Three electrons on a ring with two barriers

Three electrons (ħ = m = 1) move in the continuum on a ring of circumference 6, with −3 ≤ x ≤ 3, in the potential v(x) = χ[−2, −1] + χ[1, 2], where χ is 1 on its interval and 0 elsewhere. They have the softened Coulomb repulsion w(r) = 1/√(r² + 0.25) along the chord r = (6/π)|sin(πΔx/6)|. E is the lowest doublet without flux. What does a flux Φ of half a quantum do?

Bounds, including those on w and one-electron levels, are rounded outwards (lower ones down, upper ones up). Tabulated gaps come from the printed numbers.

The lowest one-electron levels are:
Φ | orbital | free wavenumber | energy to first order in v | certified at least
0 | 1 | 0 | 0 + 0.333 | 0.266
0 | 2, 3 | ±(1/3)π | 0.548 + 0.333 ± 0.276 | 0.600, 1.114
0 | 4, 5 | ±(2/3)π | 2.193 + 0.333 ± 0.138 | 2.375, 2.712
½ | 1, 2 | ±(1/6)π | 0.137 + 0.333 ± 0 | 0.385, 0.385
½ | 3, 4 | ±(1/2)π | 1.234 + 0.333 ± 0 | 1.596, 1.596
Dropping w gives E ≥ 2 × 0.266 + 0.600 = 1.132, and w ≥ w(6/π) ≥ 0.506 for each of three pairs raises that to 2.650.

A preliminary trial state gives E ≤ 3.49. Bazley's inequality w ≥ P[P(w + c)⁻¹P]⁻¹P − c holds for any projection P and shift c > 0. If P keeps the orbital products with energy under the cutoff 3.49 + 3c, all others stay at or above 3.49, and a finite matrix gives the bound. Projected singly, the pairs in the orbitals (1,1,2), even or odd under exchange, would trade means for harmonic means:
pair | number | ⟨w⟩ | 1/⟨1/(w + 0.15)⟩ − 0.15
(1,1) even | 1 | 0.912 | 0.763
(1,2) odd | 1.5 | 0.929 − 0.344 ≈ 0.585 | 0.569
(1,2) even | 0.5 | 0.929 + 0.344 ≈ 1.273 | 1.119
First order is about 1.132 + 0.912 + 1.5 × 0.585 + 0.5 × 1.273 ≈ 3.558. The cutoff 3.94 keeps 18 doublets and gives 3.452. The best trial state's main configurations in the first eight orbitals have these uncertified weights.
orbitals | energy | in that matrix's lowest state | in the best trial state
(1,1,2) | 2 × 0.266 + 0.600 = 1.132 | 0.9761 | 0.9679
(2,3,3) | 0.600 + 2 × 1.114 = 2.828 | 0.0122 | 0.0151
(1,2,5) | 0.266 + 0.600 + 2.712 = 3.578 | 0.0060 | 0.0082
(1,3,4) | 0.266 + 1.114 + 2.375 = 3.755 | 0.0057 | 0.0069
(2,4,4) | 0.600 + 2 × 2.375 = 5.350 | left out | 0.0009
(2,5,5) | 0.600 + 2 × 2.712 = 6.024 | left out | 0.0005
all others | – | under 0.0005 | 0.0005

Rayleigh–Ritz gives upper bounds, and gaps are relative to w's effect, 2.35.
c | cutoff | states | lower | upper | gap | time
0.15 | 3.94 | 18 | 3.452 | 3.493 | 1.7% | 30 ms
1 | 6.49 | 44 | 3.473 | 3.486 | 0.55% | 40 ms
3 | 12.49 | 136 | 3.4810 | 3.4826 | 0.068% | 50 ms
7 | 24.49 | 394 | 3.48206 | 3.48222 | 0.0068% | 0.12 s
15 | 48.49 | 1128 | 3.482148 | 3.482189 | 0.0017% | 0.87 s
So 3.482148 ≤ E ≤ 3.482189. Even without w, the enclosures of the orbital energies would leave a gap of 3.2×10⁻⁵. The trial state has ⟨Σw⟩ ≈ 2.27 and largest natural occupations 1.953, 0.993, 0.037, 0.009.

The same method encloses the other states.
state | bound without w | main orbitals and weight | lower | upper | minus E
lowest quartet at Φ = 0 | 1.980 | (1,2,3), over 99% | 3.976750 | 3.976795 | [0.494561, 0.494647]
lowest doublet at Φ = ½ | 1.155 | degenerate | 3.496105 | 3.496148 | [0.013916, 0.014000]
lowest quartet at Φ = ½ | 2.366 | degenerate | 4.367545 | 4.367589 | [0.885356, 0.885441]
The flux raises the ground state by between 0.013916 and 0.014000. The ground state is a doublet at both fluxes.

Other repulsions give:
w | ground state at Φ = 0 | at Φ = ½ | shift
0.1/√(r² + 0.25) | doublet [1.37614, 1.37619] | doublet [1.40002, 1.40006] | [0.02383, 0.02392]
0.25/√(r² + 0.25) | doublet [1.73574, 1.73578] | doublet [1.75984, 1.75989] | [0.02406, 0.02415]
0.5/√(r² + 0.25) | doublet [2.32722, 2.32729] | doublet [2.34983, 2.34989] | [0.02254, 0.02267]
1.5/√(r² + 0.25) | doublet [4.60213, 4.60221] | doublet [4.60215, 4.60224] | [−0.00006, 0.00011]